Solvable potentials from below for a Hulthén potential with exponential terms

(a) A particle in three dimensions has H = −∇² + V with V = −10/(e^r − 1) − 2e^(−r) + 2e^(−2r) (ħ²/2m = 1). E₀ < E₁ < … are its levels among s states. Bound the first levels from below, each by its own solvable potential, and enclose the spacing E₁ − E₀.
(b) As in (a), with V = −16/(e^r − 1) − 2e^(−r) + 2e^(−2r).

Bounds are rounded outwards (lower ones down, upper ones up). Percentages and bounds on E₁ − E₀ come from the rounded numbers as printed.

(a) On u = rψ, with u(0) = 0, H acts as −u″ + Vu. Put z = 1 − e^(−r) ∈ (0, 1), so that z′ = 1 − z and V = −10/z + 10 − 2z + 2z².

By the min–max principle, V ≥ V₀ + C everywhere puts each level at least C above the matching level of V₀. The best V₀ can differ for each n.

Level n = 0. The Hulthén potential V₀ = −10/z has levels eₙ = −(10 + (n + 1)²)²/(2n + 2)² while (n + 1)² < 10, and a continuum from −10. Since
  V − V₀ − 19/2 = 1/2 − 2z + 2z² = 2(z − 1/2)² ≥ 0
min–max gives E₀ ≥ −121/4 + 19/2 = −83/4.

Level n = 1. With the same comparison to V₀ = −10/z, min–max gives E₁ ≥ −49/4 + 19/2 = −11/4.

Level n = 2. The Hulthén potential V₀ = −11/z has levels eₙ = −(11 + (n + 1)²)²/(2n + 2)² while (n + 1)² < 11, and a continuum from −11. Since
  z(V − V₀ − 131/12) = 1 − 11z/12 − 2z² + 2z³ = (z − 5/6)²(23/24 + 2z) + (3/8)(z − 17/18)² ≥ 0
min–max gives E₂ ≥ −100/9 + 131/12 = −7/36.

Upper bounds. The eigenvalues of H on any two-dimensional subspace, its Ritz values, lie above E₀ and E₁ in turn. Take φ = z e^(−3r/2) and the orthogonal χ = (z − 1/2)φ. Matrix elements are taken as (g, Hh) = ∫(g′h′ + Vgh). Averaging over the normalized φ², ⟨zⁿ⁺¹⟩/⟨zⁿ⟩ = (n + 3)/(n + 6), so ⟨1/z²⟩ = 10, ⟨1/z⟩ = 5/2, ⟨z⟩ = 1/2, ⟨z²⟩ = 2/7, ⟨z³⟩ = 5/28 and ⟨z⁴⟩ = 5/42. Then
  (φ, Hφ) = ⟨1/z² − 15/z + 65/4 − 2z + 2z²⟩ = 10 − 75/2 + 65/4 − 1 + 4/7 = −327/28
  (φ, Hχ) = ⟨−1/(2z²) + 19/(2z) − 213/8 + 79z/4 − 3z² + 2z³⟩ = −5 + 95/4 − 213/8 + 79/8 − 6/7 + 5/14 = 3/2
  (χ, Hχ) = ⟨1/(4z²) − 23/(4z) + 425/16 − 173z/4 + 99z²/4 − 4z³ + 2z⁴⟩ = 5/2 − 115/8 + 425/16 − 173/8 + 99/14 − 5/7 + 5/21 = −115/336
  ‖χ‖² = ⟨1/4 − z + z²⟩ = 1/4 − 1/2 + 2/7 = 1/28
The Ritz values solve (E + 327/28)(E + 115/12) = 63, so E₀ ≤ −893/84 − √((22/21)² + 63) < −18.63 and E₁ ≤ −893/84 + √((22/21)² + 63) < −2.62.

So −20.75 ≤ E₀ ≤ −18.63 and −2.75 ≤ E₁ ≤ −2.62, which gives 15.88 ≤ E₁ − E₀ ≤ 18.13. Numerically (not certified) the levels are −20.596, −2.628 and −0.084, so the lower bounds −20.75, −2.75 and −0.20 miss by 0.86%, 0.68% and 0.65% of the first spacing.

(b) Put z = 1 − e^(−r) ∈ (0, 1), so that z′ = 1 − z and V = −16/z + 16 − 2z + 2z².

Level n = 0. The Hulthén potential V₀ = −16/z has levels eₙ = −(16 + (n + 1)²)²/(2n + 2)² while (n + 1)² < 16, and a continuum from −16. Since
  V − V₀ − 31/2 = 1/2 − 2z + 2z² = 2(z − 1/2)² ≥ 0
min–max gives E₀ ≥ −289/4 + 31/2 = −227/4.

Level n = 1. With the same comparison to V₀ = −16/z, min–max gives E₁ ≥ −25 + 31/2 = −19/2.

Level n = 2. The Hulthén potential V₀ = −49/(3z) has levels eₙ = −(49/3 + (n + 1)²)²/(2n + 2)² while (n + 1)² < 49/3, and a continuum from −49/3. Since
  z(V − V₀ − 433/27) = 1/3 − z/27 − 2z² + 2z³ = (z − 2/3)²(2/3 + 2z) + (1/27)(1 − z) ≥ 0
min–max gives E₂ ≥ −1444/81 + 433/27 = −145/81.

Upper bounds. Take φ = z e^(−3r) and the orthogonal χ = (z − 1/3)φ. Averaging over the normalized φ², ⟨zⁿ⁺¹⟩/⟨zⁿ⟩ = (n + 3)/(n + 9), so ⟨1/z²⟩ = 28, ⟨1/z⟩ = 4, ⟨z⟩ = 1/3, ⟨z²⟩ = 2/15, ⟨z³⟩ = 2/33 and ⟨z⁴⟩ = 1/33. Then
  (φ, Hφ) = ⟨1/z² − 24/z + 32 − 2z + 2z²⟩ = 28 − 96 + 32 − 2/3 + 4/15 = −182/5
  (φ, Hχ) = ⟨−1/(3z²) + 10/z − 119/3 + 110z/3 − 8z²/3 + 2z³⟩ = −28/3 + 40 − 119/3 + 110/9 − 16/45 + 4/33 = 493/165
  (χ, Hχ) = ⟨1/(9z²) − 4/z + 242/9 − 542z/9 + 383z²/9 − 10z³/3 + 2z⁴⟩ = 28/9 − 16 + 242/9 − 542/27 + 766/135 − 20/99 + 2/33 = −268/495
  ‖χ‖² = ⟨1/9 − 2z/3 + z²⟩ = 1/9 − 2/9 + 2/15 = 1/45
The Ritz values solve (E + 182/5)(E + 268/11) = 243049/605, so E₀ ≤ −1671/55 − √((331/55)² + 243049/605) < −51.309 and E₁ ≤ −1671/55 + √((331/55)² + 243049/605) < −9.454.

So −56.750 ≤ E₀ ≤ −51.309 and −9.500 ≤ E₁ ≤ −9.454, which gives 41.809 ≤ E₁ − E₀ ≤ 47.296. Numerically (not certified) the levels are −56.5133, −9.4546 and −1.6160, so the lower bounds −56.750, −9.500 and −1.791 miss by 0.50%, 0.096% and 0.37% of the first spacing.